Casimir bounds for a Heisenberg magnet on a graph of eight sites and 15 bonds

Site i has spin sᵢ and spin vector Sᵢ (ħ = 1). Enclose the lowest eigenvalue E₀ of
  (a) H = S₁·S₂ + S₁·S₃ + S₁·S₄ + S₂·S₄ + S₂·S₅ + S₂·S₆ + S₃·S₄ + S₃·S₆ + S₃·S₇ + S₄·S₅ + S₄·S₇ + S₄·S₈ + S₅·S₈ + S₆·S₈ + S₇·S₈, with all spins 1/2
  (b) H = 3S₁·S₂ + 3S₁·S₃ + 3S₁·S₄ + S₂·S₄ + 3S₂·S₅ + S₂·S₆ + S₃·S₄ + S₃·S₆ + 3S₃·S₇ + 3S₄·S₅ + 3S₄·S₇ + S₄·S₈ + 3S₅·S₈ + S₆·S₈ + 3S₇·S₈, with spin 1/2 on sites 1, 4, 5 and 7; 1 on sites 2, 3, 6 and 8

Bounds are rounded outwards (lower ones down, upper ones up). Percentages come from the rounded numbers as printed.

(a) Giving each term its own lowest eigenvalue, E₀ ≥ −45/4. Larger blocks can do better, and the addition of angular momenta solves some of them.

If the spins of two groups of sites add up to p ≥ q, the scalar product of their spin vectors is at least −q(p + 1). Allowing stars (a site with some of its neighbours), write H as the sum of the left sides in
  S₂·(S₁ + S₅ + S₆) ≥ −(1/2)·(5/2) = −5/4
  S₃·(S₁ + S₆ + S₇) ≥ −5/4
  S₄·(S₁ + S₂ + S₃ + S₅ + S₇ + S₈) ≥ −(1/2)·4 = −2
  S₈·(S₅ + S₆ + S₇) ≥ −5/4
So E₀ ≥ −23/4 = −5.75.

Over all pairs of a group with total spin S, Σ Sᵢ·Sⱼ = [S(S+1) − Σ sᵢ(sᵢ+1)]/2. Allowing fully connected groups, write H as the sum of the left sides in
  (1/2)S₂·(S₁ + S₅ + S₆) ≥ −(1/2)·(1/2)·(5/2) = −5/8
  (1/2)S₃·(S₁ + S₆ + S₇) ≥ −5/8
  (1/2)S₆·(S₂ + S₃ + S₈) ≥ −5/8
  (1/2)S₈·(S₅ + S₆ + S₇) ≥ −5/8
  (1/2)[S₁·S₂ + S₁·S₄ + S₂·S₄] ≥ (1/2)(3/4 − 3·(3/4))/2 = −3/8
  (1/2)[S₁·S₃ + S₁·S₄ + S₃·S₄] ≥ −3/8
  (1/2)[S₂·S₄ + S₂·S₅ + S₄·S₅] ≥ −3/8
  (1/2)[S₃·S₄ + S₃·S₇ + S₄·S₇] ≥ −3/8
  (1/2)[S₄·S₅ + S₄·S₈ + S₅·S₈] ≥ −3/8
  (1/2)[S₄·S₇ + S₄·S₈ + S₇·S₈] ≥ −3/8
The shared terms add up: 1/2 + 1/2 = 1 for S₁·S₂, S₂·S₅, S₂·S₆, S₁·S₃, S₃·S₆, S₃·S₇, S₆·S₈, S₅·S₈, S₇·S₈, S₁·S₄, S₂·S₄, S₃·S₄, S₄·S₅, S₄·S₇, S₄·S₈. So E₀ ≥ −19/4 = −4.75. Allowing bipartite blocks (two groups with every bond between them) gains nothing.

For an upper bound, take 3a + 4b + 4c + 2d, where a = (1,2)(3,6)(4,5)(7,8), b = (1,2)(3,7)(4,5)(6,8), c = (1,3)(2,6)(4,5)(7,8), d = (1,4)(2,7)(3,6)(5,8) are products of singlets (↑↓ − ↓↑)/√2. Between two of them, Sᵢ·Sⱼ is −3/4 or 3/4 times the overlap if their bonds link i to j in an odd or even number of steps, and otherwise 0. So
  ⟨a|H|a⟩ = (3/4)(−1 − 1 − 1 − 1) = −3
  ⟨a|b⟩ = 1/2, ⟨a|H|b⟩ = (3/8)(−1 − 1 − 1 − 1 − 1 − 1) = −9/4
  ⟨a|c⟩ = 1/2, ⟨a|H|c⟩ = (3/8)(−1 − 1 − 1 − 1 − 1 − 1) = −9/4
  ⟨a|d⟩ = 1/4, ⟨a|H|d⟩ = (3/16)(−1 − 1 + 1 − 1 − 1 − 1 − 1 + 1 − 1 − 1) = −9/8
  ⟨b|H|b⟩ = (3/4)(−1 − 1 − 1 − 1) = −3
  ⟨b|c⟩ = 1/4, ⟨b|H|c⟩ = (3/16)(−1 − 1 − 1 − 1 − 1 − 1 − 1 − 1) = −3/2
  ⟨b|d⟩ = 1/8, ⟨b|H|d⟩ = (3/32)(−1 − 1 − 1 + 1 − 1 − 1 + 1 − 1 − 1 − 1 − 1 + 1 − 1 − 1 − 1) = −27/32
  ⟨c|H|c⟩ = (3/4)(−1 − 1 − 1 − 1) = −3
  ⟨c|d⟩ = 1/8, ⟨c|H|d⟩ = (3/32)(−1 − 1 − 1 + 1 − 1 − 1 + 1 − 1 − 1 − 1 − 1 + 1 − 1 − 1 − 1) = −27/32
  ⟨d|H|d⟩ = (3/4)(−1 − 1 − 1) = −9/4
and ⟨H⟩ = [9·(−3) + 24·(−9/4) + 24·(−9/4) + 12·(−9/8) + 16·(−3) + 32·(−3/2) + 16·(−27/32) + 16·(−3) + 16·(−27/32) + 4·(−9/4)]/[9 + 24·(1/2) + 24·(1/2) + 12·(1/4) + 16 + 32·(1/4) + 16·(1/8) + 16 + 16·(1/8) + 4] = −219/56 ≤ −3.9107.

Hence −4.75 ≤ E₀ ≤ −3.9107, a gap of 21% of the trial energy's depth below the spectrum's mean (at 0). Numerically (uncertified) E₀ ≈ −4.2155, so the lower bound has 64% of the slack.

(b) Term by term, E₀ ≥ −135/4.

Allowing stars, write H as the sum of the left sides in
  (5/2)S₁·(S₂ + S₃ + S₄) ≥ −(5/2)·(1/2)·(7/2) = −35/8
  (1/2)S₂·(S₁ + S₄ + S₅ + S₆) ≥ −(1/2)·1·(7/2) = −7/4
  (1/2)S₃·(S₁ + S₄ + S₆ + S₇) ≥ −7/4
  (1/2)S₄·(S₁ + S₂ + S₃ + S₅ + S₇ + S₈) ≥ −(1/2)·(1/2)·(11/2) = −11/8
  (5/2)S₅·(S₂ + S₄ + S₈) ≥ −35/8
  (1/2)S₆·(S₂ + S₃ + S₈) ≥ −(1/2)·1·4 = −2
  (5/2)S₇·(S₃ + S₄ + S₈) ≥ −35/8
  (1/2)S₈·(S₄ + S₅ + S₆ + S₇) ≥ −7/4
Here 5/2 + 1/2 = 3 for S₁·S₂, S₁·S₃, S₁·S₄, S₅·S₈, S₇·S₈; 1/2 + 1/2 = 1 for S₂·S₄, S₂·S₆, S₃·S₄, S₃·S₆, S₄·S₈, S₆·S₈; 1/2 + 5/2 = 3 for S₂·S₅, S₃·S₇, S₄·S₅, S₄·S₇. So E₀ ≥ −87/4 = −21.75. Allowing fully connected groups gains nothing. Allowing bipartite blocks gains nothing.

For an upper bound, take the state with
  S₁ + S₅ + S₆ + S₇ (spin 5/2) and S₂ + S₃ + S₄ + S₈ (spin 7/2) coupled to spin 1 up, with scalar product −45/4 and ⟨S₁ᶻ⟩ = ⟨S₅ᶻ⟩ = ⟨S₇ᶻ⟩ = −1/4, ⟨S₂ᶻ⟩ = ⟨S₃ᶻ⟩ = ⟨S₈ᶻ⟩ = 9/14, ⟨S₄ᶻ⟩ = 9/28, ⟨S₆ᶻ⟩ = −1/2
In a group of sites at its largest spin p, Sᵢ acts as sᵢ/p times the group's spin, and an inner bond gives sᵢsⱼ. The moments follow from a rule: if spins p and q are coupled to total spin S with Sᶻ = S, the first has the mean z component [S(S+1) + p(p+1) − q(q+1)]/(2S + 2). This gives ⟨H⟩ = 3·(−9/14) + 3·(−9/14) + 3·(−9/28) + 1/2 + 3·(−9/14) − 9/7 + 1/2 − 9/7 + 3·(−9/14) + 3·(−9/28) + 3·(−9/28) + 1/2 + 3·(−9/14) − 9/7 + 3·(−9/14) = −471/28 ≤ −16.8214.

Hence −21.75 ≤ E₀ ≤ −16.8214, a gap of 29% of the trial energy's depth below the spectrum's mean (at 0). Numerically E₀ ≈ −17.9370, so the lower bound has 77% of the slack.